Bounds from concavity in the t–J model on the chain at n = 1/4

Spin-½ electrons move on an infinite one-dimensional lattice, and the operators c are projected so that no site is doubly occupied. The bonds are j–(j+1). Each site has two bonds.

  H = Σ_bonds [−t T_ij + J(S_i·S_j − (1/4) n_i n_j)],

with T_ij = Σ_σ (c†_iσ c_jσ + h.c.), n_i = n_i↑ + n_i↓ and S_i the spin at i. Here t = 1 and J = 1. There are n = 1/4 electrons per site, and e is the ground-state energy per site. What do energy bounds at other values of J prove about w = ⟨∂H/∂J⟩ per site, in any ground state at J = 1?

Bounds on e and w are rounded outwards (lower ones down, upper ones up), and a tiny safety margin can shift even round values. Gaps come from the printed numbers.

Here w = ⟨S_i·S_j⟩ − 0.25⟨n_i n_j⟩, averaged over equivalent terms. The ground state at J = 1 is a trial state at any other J, so e(J) ≤ e(1) + (J − 1)w. A lower bound at a larger J therefore limits w from below, and one at a smaller J from above.

Lower bounds come from Anderson's argument. In a symmetry-averaged state equivalent terms have equal means, so one cell of H − μ Σ n_i has the same mean as any cluster operator h with the same total coefficient for each type of term. That mean is at least the lowest level of h over all particle numbers. The coefficients are optimized on the sites 0 1 2 3 4, and then on 0 1 2 3 4 5 6 7 8 9, there with T_ij and S_i·S_j allowed on further pairs, in 6 s a point. Upper bounds are from matrix-product states of bond dimension up to 56. The gap between the two is given relative to the energy that the upper bound gains over uncorrelated sites, filled at random.

At J = 1, with sites numbered from 1 as listed, the coefficients on five sites, at μ = −1.61, round to
  h = −0.38(T_12 + T_45)/2 − 0.62(T_23 + T_34)/2 + 0.44(S_1·S_2 + S_4·S_5)/2 + 0.56(S_2·S_3 + S_3·S_4)/2 − 0.04(n_1 n_2 + n_4 n_5)/2 − 0.21(n_2 n_3 + n_3 n_4)/2 + 0.26(n_1 + n_5)/2 + 0.82(n_2 + n_4)/2 + 0.53 n_3.
With 0, 1, 2, … electrons the lowest levels are about 0.00, −0.079, −0.080, 0.05, 0.32, 0.89. The proved minimum gives e ≥ −0.0798 − 1.61 × 0.25 = −0.4823. A separate certificate, not shown, has less rounded coefficients, and its own minimum over all particle numbers gives −0.4815.

At J = 2, the coefficients on five sites, at μ = −2, round to
  h = −0.52(T_12 + T_45)/2 − 0.48(T_23 + T_34)/2 + 1.02(S_1·S_2 + S_4·S_5)/2 + 0.98(S_2·S_3 + S_3·S_4)/2 − 0.28(n_1 n_2 + n_4 n_5)/2 − 0.22(n_2 n_3 + n_3 n_4)/2 + 0.52(n_1 + n_5)/2 + (n_2 + n_4)/2 + 0.48 n_3.
The levels are about 0.000, 0.000, −0.000009, 0.09, 0.20, 0.53. The proved minimum gives e ≥ −0.0001 − 2 × 0.25 = −0.5001.

The table's other lower bounds, including all those on 10 sites, come from separate certificates that are not shown. Unless stated otherwise, what follows uses the better lower bound in each row.
J | lower bound, 5 sites | lower bound, 10 sites | upper bound | uncorrelated sites | gap
0 | −0.4719 | −0.4560 | – | – | –
0.25 | −0.4737 | −0.4582 | – | – | –
0.5 | −0.4759 | −0.4608 | −0.4550 | −0.0078 | 1.3%
0.75 | −0.4785 | −0.4641 | – | – | –
1 | −0.4815 | −0.4681 | −0.4620 | −0.0156 | 1.4%
1.5 | −0.4893 | −0.4783 | – | – | –
2 | −0.5001 | −0.4932 | −0.4872 | −0.0313 | 1.3%
3 | −0.5703 | −0.5486 | – | – | –
4 | −0.7173 | −0.7017 | – | – | –

The chords from J = 1 are:
  to 0: w ≤ (−0.4620 + 0.4560) ≤ −0.006
  to 0.25: w ≤ (−0.4620 + 0.4582)/0.75 ≤ −0.005
  to 0.5: w ≤ (−0.4620 + 0.4608)/0.5 ≤ −0.002
  to 0.75: w ≤ (−0.4620 + 0.4641)/0.25 ≤ 0.009
  to 1.5: w ≥ (−0.4783 + 0.4620)/0.5 ≥ −0.033
  to 2: w ≥ (−0.4932 + 0.4620) ≥ −0.032
  to 3: w ≥ (−0.5486 + 0.4620)/2 ≥ −0.044
  to 4: w ≥ (−0.7017 + 0.4620)/3 ≥ −0.080
So −0.032 ≤ w ≤ −0.006, from J = 2 and 0. The trial state has −0.017 (uncertified). With five sites the range is −0.039 to 0.010. The short chord to 1.5 is not the best, and over so small a step the gap 0.0061 amounts to 0.012 in w.

At J = 0.5 the best chords go to 1.5 and 0: w ≥ (−0.4783 + 0.4550) ≥ −0.024 and w ≤ (−0.4550 + 0.4560)/0.5 ≤ 0.002, against −0.012 in the trial state.
At J = 2 the best chords go to 3 and 1: w ≥ (−0.5486 + 0.4872) ≥ −0.062 and w ≤ (−0.4872 + 0.4681) ≤ −0.019, against −0.036 in the trial state.
These two ranges overlap, so they do not prove that w changes at all. Concavity also fills in the table: e(1.25) is at least the average of −0.4681 and −0.4783, so at least −0.4732, and at most −0.4620 + 0.25 × (−0.006) ≤ −0.4635.